Combining N-representability conditions on a budget: 10 electrons in 8 orbitals of NiSi at 2.70 Å

NiSi, with its nuclei 2.70 Å apart along z. We keep 10 electrons in 8 localized RHF/def2-TZVP orbitals, and freeze the other 32. Filled in the mean field: 1 = σ(Ni–Si), 2 = dxy(Ni), 3 = dx²−y²(Ni), 4 = dyz(Ni), 5 = dxz(Ni). Empty: 6 = σ*(Ni–Si), 7 = outer dxz(Ni), 8 = outer dyz(Ni). Outer orbitals lie beyond the valence shells.

H = Σ h_pq E_pq + ½ Σ (pq|rs)(E_pq E_rs − δ_qr E_ps), where E_pq = a_p†a_q + b_p†b_q, and a and b annihilate up and down electrons. Our bounds are for this finite model, defined by these rounded integrals, with h_pq = h_qp, (pq|rs) = (qp|rs) = (rs|pq) and all others zero. Repulsion integrals under 5 were replaced by their mean field. All energies are in millihartree.
h11 = −2890, h22 = −6553, h33 = −6553, h44 = −6162, h55 = −6162, h66 = −3213, h77 = −3850, h88 = −3850, h16 = −354, h48 = 1610, h57 = 1610
(11|11) = 403, (11|22) = 263, (11|33) = 263, (11|44) = 277, (11|55) = 277, (11|66) = 240, (11|77) = 269, (11|88) = 269, (22|22) = 908, (22|33) = 871, (22|44) = 789, (22|55) = 789, (22|66) = 372, (22|77) = 589, (22|88) = 589, (33|33) = 908, (33|44) = 789, (33|55) = 789, (33|66) = 372, (33|77) = 589, (33|88) = 589, (44|44) = 800, (44|55) = 743, (44|66) = 362, (44|77) = 560, (44|88) = 594, (55|55) = 800, (55|66) = 362, (55|77) = 594, (55|88) = 560, (66|66) = 278, (66|77) = 317, (66|88) = 317, (77|77) = 483, (77|88) = 452, (88|88) = 483
(14|14) = 8, (15|15) = 8, (16|16) = 33, (17|17) = 15, (18|18) = 15, (23|23) = 18, (24|24) = 31, (25|25) = 31, (26|26) = 9, (27|27) = 14, (28|28) = 14, (34|34) = 31, (35|35) = 31, (36|36) = 9, (37|37) = 14, (38|38) = 14, (45|45) = 29, (46|46) = 9, (47|47) = 13, (48|48) = 162, (56|56) = 9, (57|57) = 162, (58|58) = 13, (67|67) = 16, (68|68) = 16, (78|78) = 16
(11|16) = −48, (22|16) = 54, (22|48) = −240, (22|57) = −240, (33|16) = 54, (33|48) = −240, (33|57) = −240, (44|16) = 47, (44|48) = −240, (44|57) = −218, (55|16) = 47, (55|48) = −218, (55|57) = −240, (66|16) = 18, (66|48) = −33, (66|57) = −33, (77|16) = 32, (77|48) = −141, (77|57) = −151, (88|16) = 32, (88|48) = −151, (88|57) = −141
(14|18) = 10, (14|68) = 5, (15|17) = 10, (15|67) = 5, (16|48) = −9, (16|57) = −9, (17|56) = 5, (17|67) = 7, (18|46) = 5, (18|68) = 7, (24|28) = −13, (24|35) = 14, (24|37) = −6, (24|67) = 9, (25|27) = −13, (25|34) = −14, (25|38) = 6, (25|68) = 9, (26|47) = 7, (26|58) = 7, (27|34) = 6, (27|38) = −5, (28|35) = −6, (28|37) = 5, (34|38) = −13, (34|68) = −9, (35|37) = −13, (35|67) = 9, (36|48) = −7, (36|57) = 7, (45|47) = −11, (45|58) = −11, (45|78) = 17, (46|68) = 9, (47|58) = 13, (47|78) = −5, (48|57) = 136, (56|67) = 9, (58|78) = −5

What is the best lower bound on the energy E of the lowest singlet that we can find, if the conditions that we add to P, Q and G may cost 6000 in all? The variational 2-RDM (two-electron reduced density matrix) lower bound, or bootstrap, is a semidefinite program. Its unknowns are the one- and two-body moments (expectation values), and it minimizes ⟨H⟩ under conditions that the true state meets. The moments that it finds, the minimizer, need not be those of any state. They can be taken real, and averaged over spin rotations and the changes of orbitals' signs that leave H unchanged. We start with the sum rules ⟨N⟩ = 10, ⟨E_pq N⟩ = 10⟨E_pq⟩ and ⟨S²⟩ = 0, and with ⟨O†O⟩ ≥ 0 for every O that removes two electrons (the P condition), adds two (Q) or moves one (G).

For orbital 1, say, n1 = E11, m1 = 2 − n1, S1 is its spin, and z1, s1 and d1 project on zero, single and double occupation. A configuration lists the number of electrons in each orbital. The upper bound comes from a truncated configuration-interaction (CI) trial state, here CI with a fixed number of electrons in each group of orbitals (2 in {1,6}, 2 in {2}, 2 in {3}, 2 in {4,8}, 2 in {5,7}), at −29844.990. Its main configurations, with their weights rounded down, are 22222000 97.8%, 22211011 0.95%, 22220020 0.45%, 22202002 0.45%, 02222200 0.21%, 12221110 0.02%. We build several such states with the help of full CI, which is affordable here, and pick one with a small error. Full CI also guides the search, by showing how much is left to gain. Numbers are computed in floating point unless they are called proved. Proved bounds are rounded outwards. Unproved energies and gains can be off by 1 in their last digit, as we round them so that they add up. Working uses the printed numbers, an expectation value given without working uses the unrounded moments, and a 0 may be a small number rounded.

P, Q and G give −29854.144, which leaves a gap of 9.154. We show a few of the moments, rounded, in units of 10⁻⁴. We mostly pick ones that differ a lot from the trial state's, or that a test below depends on.
moment | meaning | trial state | minimizer
d7 | outer dxz(Ni) doubly occupied | 48 | 99
n6 | electrons in σ*(Ni–Si) | 50 | 1784
m5n7 | holes in dxz(Ni) times electrons in outer dxz(Ni) | 290 | 371
n7n8 | electrons in outer dxz(Ni) times electrons in outer dyz(Ni) | 102 | 369
S4·S6 | spin correlation of dyz(Ni) and σ*(Ni–Si) | −1 | −520
S5·S7 | spin correlation of dxz(Ni) and outer dxz(Ni) | −72 | −82
E84 | an electron from dyz(Ni) to outer dyz(Ni) | 106 | −144
Against the trial state, the minimizer changes the terms of H that move no electrons by +21.33. Among the others, it saves most on moving an electron from dyz(Ni) to outer dyz(Ni) (−8.93), then an electron from dxz(Ni) to outer dxz(Ni) (−8.93).

Erdahl's T1 condition is ⟨O†O + OO†⟩ ≥ 0 for any sum O of products of three annihilators. The three-body terms cancel. T2 is like T1, but for products of a creator followed by two annihilators. The negative eigenvalues of the whole T1 matrix, over spin orbitals, add up to −3363 in those units, with most weight on products of the orbitals 167 (8%), 168 (8%), 148 (8%) and 157 (8%). Those of T2 add up to −12169, led by 7†48 (4%), 8†57 (4%), 7†57 (3%) and 8†48 (3%).

To find the numbered tests, we scan thousands of simple inequalities at the minimizer, and pick a few that it breaks, favouring short ones with a large estimated gain.

(1) The spin of dxz(Ni) can couple to outer dxz(Ni) only while that holds one electron, and S5·S7 is −¾ in a singlet and ¼ in a triplet. So S5·S7 ≥ −¾ s7.
⟨¾ s7 + S5·S7⟩ = ¾(43) + (−82) ≈ −50, which is impossible. The trial state gives 2.8.

(2) An odd number of electrons in dxz(Ni), outer dxz(Ni) and outer dyz(Ni) leaves a net spin. With Y = m5 − n7 + n8 − 1 and T = S5 + S7 − S8, Y + 2Tz is odd, so its square is at least 1, and averaging over rotations gives 3Y² + 4T² ≥ 3.
⟨Y²⟩ = ⟨1 − m5 + 3 n7 − n8 + 2 z5 + 2 d7 + 2 d8 − 2 m5n7 + 2 m5n8 − 2 n7n8⟩ = 10000 − 913 + 3(241) − 241 + 2(68) + 2(99) + 2(99) − 2(371) + 2(132) − 2(369) = 8885
⟨T²⟩ = ⟨¾ s5 + ¾ s7 + ¾ s8 + 2 S5·S7 − 2 S5·S8 − 2 S7·S8⟩ = ¾(777) + ¾(43) + ¾(43) + 2(−82) − 2(20) − 2(−9) ≈ 461
⟨3Y² + 4T² − 3⟩ = 3(8885) + 4(461) − 30000 = −1501, which is impossible. The trial state gives 38.

(3) X = m5 + n8 − n7 takes integer values, so X² ≥ X.
⟨X⟩ = ⟨m5 + n8 − n7⟩ = 913 + 241 − 241 = 913
⟨X²⟩ = ⟨m5 + n7 + n8 + 2 z5 + 2 d7 + 2 d8 − 2 m5n7 + 2 m5n8 − 2 n7n8⟩ = 913 + 241 + 241 + 2(68) + 2(99) + 2(99) − 2(371) + 2(132) − 2(369) = 711
⟨½X(X − 1)⟩ = ½(711) − ½(913) = −101, which is impossible. The trial state gives 48.

(4) An odd number of electrons in dyz(Ni), outer dxz(Ni) and outer dyz(Ni) leaves a net spin. With Y = m4 + n7 − n8 − 1 and T = S4 − S7 + S8, Y + 2Tz is odd, so 3Y² + 4T² ≥ 3.
⟨Y²⟩ = ⟨1 − m4 − n7 + 3 n8 + 2 z4 + 2 d7 + 2 d8 + 2 m4n7 − 2 m4n8 − 2 n7n8⟩ = 10000 − 913 − 241 + 3(241) + 2(68) + 2(99) + 2(99) + 2(132) − 2(371) − 2(369) = 8885
⟨T²⟩ = ⟨¾ s4 + ¾ s7 + ¾ s8 − 2 S4·S7 + 2 S4·S8 − 2 S7·S8⟩ = ¾(777) + ¾(43) + ¾(43) − 2(20) + 2(−82) − 2(−9) ≈ 461
⟨3Y² + 4T² − 3⟩ = 3(8885) + 4(461) − 30000 = −1501, which is impossible. The trial state gives 38.

T2′ extends T2 by letting each of its two squares add its own single annihilators, on any of the same orbitals, to O. Braces limit O to some orbitals. Three sets in braces give the orbitals for each of O's three factors. We can ask that a few orbitals have a positive reduced density matrix, with only the electron numbers and spins that the other orbitals can complete. Its higher moments are new unknowns, shared with any other condition on those orbitals. Three-positivity is ⟨O†O⟩ ≥ 0 for every O with terms of degree one and three, with the three-body moments as new unknowns.
A condition's cost is its number of Lagrange multipliers: one for an equation or inequality, and r(r + 1)/2 for each spin block with r rows, which makes 6304 for P, Q and G. Its least eigenvalue is that of its matrix at the current minimizer, in the moments' units, with a row for each distinct product of operators. Its gain is the rise in the bound when we add it and solve again. A density matrix has a row for each allowed state. Higher moments are chosen to make the least eigenvalue as large as possible, even where kept conditions share them.
These are the candidates, each tried on its own. Some come from the tests. The others are of types drawn at random, with any orbitals picked from many choices for a large estimated gain, at this minimizer or at the one with another candidate added.
condition | cost | least eigenvalue | gain
(a) (1) for every choice of orbitals | 56 | – | 0.590
(b) (4) for every choice of orbitals | 168 | – | 1.377
(c) T2′ on {5,6,7} | 606 | −42 | 0.529
(d) T1 on {4,5,6,7,8} | 875 | −13 | 0.812
(e) density matrix of {1,4,6,8} | 902 | −2.1 | 2.558
(f) three-positivity on {4,7,8} | 1094 | −35 | 1.903
(g) T1 on {4,7,8}{5,7,8}{1,2,3,6} | 1896 | −68 | 3.307
(h) T1 on {1,4,5,6,7,8} | 2695 | −71 | 3.106

Do the gains add? We try some pairs.
conditions | cost | sum of their gains | gain together
(a) and (b) | 224 | 1.967 | 1.913
(a) and (c) | 662 | 1.119 | 0.899
(a) and (d) | 931 | 1.402 | 1.402
(a) and (g) | 1952 | 3.897 | 3.455
(b) and (c) | 774 | 1.906 | 1.925
(b) and (d) | 1043 | 2.189 | 2.012
(b) and (f) | 1262 | 3.280 | 2.030
(b) and (h) | 2863 | 4.483 | 3.274
(c) and (h) | 3301 | 3.635 | 3.302
(e) and (f) | 1996 | 4.461 | 3.250
(e) and (g) | 2798 | 5.865 | 4.251
(e) and (h) | 3597 | 5.664 | 3.900
Of these pairs, (e) and (h) overlap most, by 1.764. (b) and (c) help each other most, by 0.019.

These are all the combinations that fit the budget and leave no room for another candidate.
conditions | cost | sum of their gains | gain together
(a), (b), (c), (d), (e), (f) and (g) | 5597 | 11.076 | 4.592
(a), (b), (c), (d), (e) and (h) | 5302 | 8.972 | 4.219
(a), (b), (c), (d), (f) and (h) | 5494 | 8.317 | 3.792
(a), (b), (c), (e), (f) and (h) | 5521 | 10.063 | 4.290
(a), (b), (c), (g) and (h) | 5421 | 8.909 | 4.234
(a), (b), (d), (e), (f) and (h) | 5790 | 10.346 | 4.239
(a), (b), (d), (g) and (h) | 5690 | 9.192 | 4.214
(a), (b), (e), (g) and (h) | 5717 | 10.938 | 4.652
(a), (b), (f), (g) and (h) | 5909 | 10.283 | 4.291
We keep (a), (b), (e), (g) and (h). Adding up the separate gains would have chosen (a), (b), (c), (d), (e), (f) and (g), and lost 0.060.

The gap is now 4.502. What is still wrong with the minimizer?
moment | meaning | trial state | minimizer
d7 | outer dxz(Ni) doubly occupied | 48 | 60
m3 | holes in dx²−y²(Ni) | 0 | 74
n6 | electrons in σ*(Ni–Si) | 50 | 316
m4n8 | holes in dyz(Ni) times electrons in outer dyz(Ni) | 290 | 317
E75 | an electron from dxz(Ni) to outer dxz(Ni) | 106 | 81
Against the trial state, the minimizer changes the terms of H that move no electrons by +8.53. Among the others, it saves most on moving an electron from dxz(Ni) to outer dxz(Ni) (−2.12), then an electron from dyz(Ni) to outer dyz(Ni) (−2.08), then a pair from dxz(Ni) to outer dxz(Ni) (−1.21).
With K = n6 + n7 + n8 electrons excited, ⟨K(K − 1)⟩/⟨K⟩ would be 1 for double excitations alone. It is 1.03 in the trial state and 1.18 in the minimizer, whose excitations come in larger bunches.

The negative eigenvalues of T1 add up to −45, led by 167 (16%), 557 (16%), 457 (15%) and 458 (14%). Those of T2 add up to −604, led by 7†57 (8%), 5†17 (7%), 7†48 (5%) and 7†58 (5%).

(5) W = 5 S5·S7 − 3 S4·S7 vanishes unless outer dxz(Ni) has an unpaired electron. If only orbital 5 has one too, W ≥ −15/4, and if only 4 has, W ≥ −¾. If both have, W is ½ in the quartet and −4 or 3 in the doublets. So W ≥ −4 s7.
⟨4 s7 + 5 S5·S7 − 3 S4·S7⟩ = 4(100) + 5(−75) − 3(14) = −17, which is impossible. The trial state gives 6.7.

(6) This tests the spins and occupations of dyz(Ni), outer dxz(Ni) and outer dyz(Ni) with the T2 operators u = E74a8, v = E78a4 and w = E87a4, writing (u,v) for ⟨u†v + vu†⟩.
(u,u) = ⟨n8 + ½ m4n7 − ½ m4n8 − ½ n7n8 − 2 S4·S7⟩ = 214 + ½(120) − ½(317) − ½(128) − 2(14) = 23.5
(v,v) = ⟨n8 + ½ m4n7 − ½ m4n8 − ½ n7n8 − 2 S7·S8⟩ = 214 + ½(120) − ½(317) − ½(128) − 2(−12) = 75.5
(w,w) = ⟨n7 − ½ m4n7 + ½ m4n8 − ½ n7n8 − 2 S7·S8⟩ = 220 − ½(120) + ½(317) − ½(128) − 2(−12) = 278.5
(u,v) = ⟨−½ n8 − ¼ m4n7 + ¼ m4n8 + ¼ n7n8 + S4·S7 − S4·S8 + S7·S8⟩ = −½(214) − ¼(120) + ¼(317) + ¼(128) + 14 − (−76) + (−12) ≈ 52
(u,w) = ⟨−½ E87²⟩ = −½(26) = −13
(v,w) = ⟨E87²⟩ = 26
For O = 9u − 6v + w, (O,O) = 81(23.5) + 36(75.5) + 278.5 − 108(52) + 18(−13) − 12(26) = −1262, which is impossible. The trial state gives 398.

Leaving out each addition in turn would lose 0.007, 0.000, 0.438, 0.480 and 0.289. So (4) for every choice of orbitals could now be dropped. For comparison, P, Q and G would leave 4.716 with all of T1 at a cost of 15792, or 2.291 with all of T2′ at a cost of 164856.

For the conditions that we kept, the Lagrange multipliers write H as a constant plus terms with nonnegative expectation values (a sum-of-squares certificate, too long to print). Rounding them and the trial state, checking in exact arithmetic and rounding the result outwards proves −29849.493 ≤ E ≤ −29844.990.
Evaluating the certificate in the trial state shows where the remaining gap is, rounded so as to add up: 0.374 in P, 0.866 in Q, 2.097 in G, 0.016 in (1) for every choice of orbitals, 0.001 in (4) for every choice of orbitals, 0.229 in the density matrix of {1,4,6,8}, 0.599 in T1 on {4,7,8}{5,7,8}{1,2,3,6} and 0.320 in T1 on {1,4,5,6,7,8}. Full CI gives −29847.018, so 2.028 of the gap is the trial state's own error.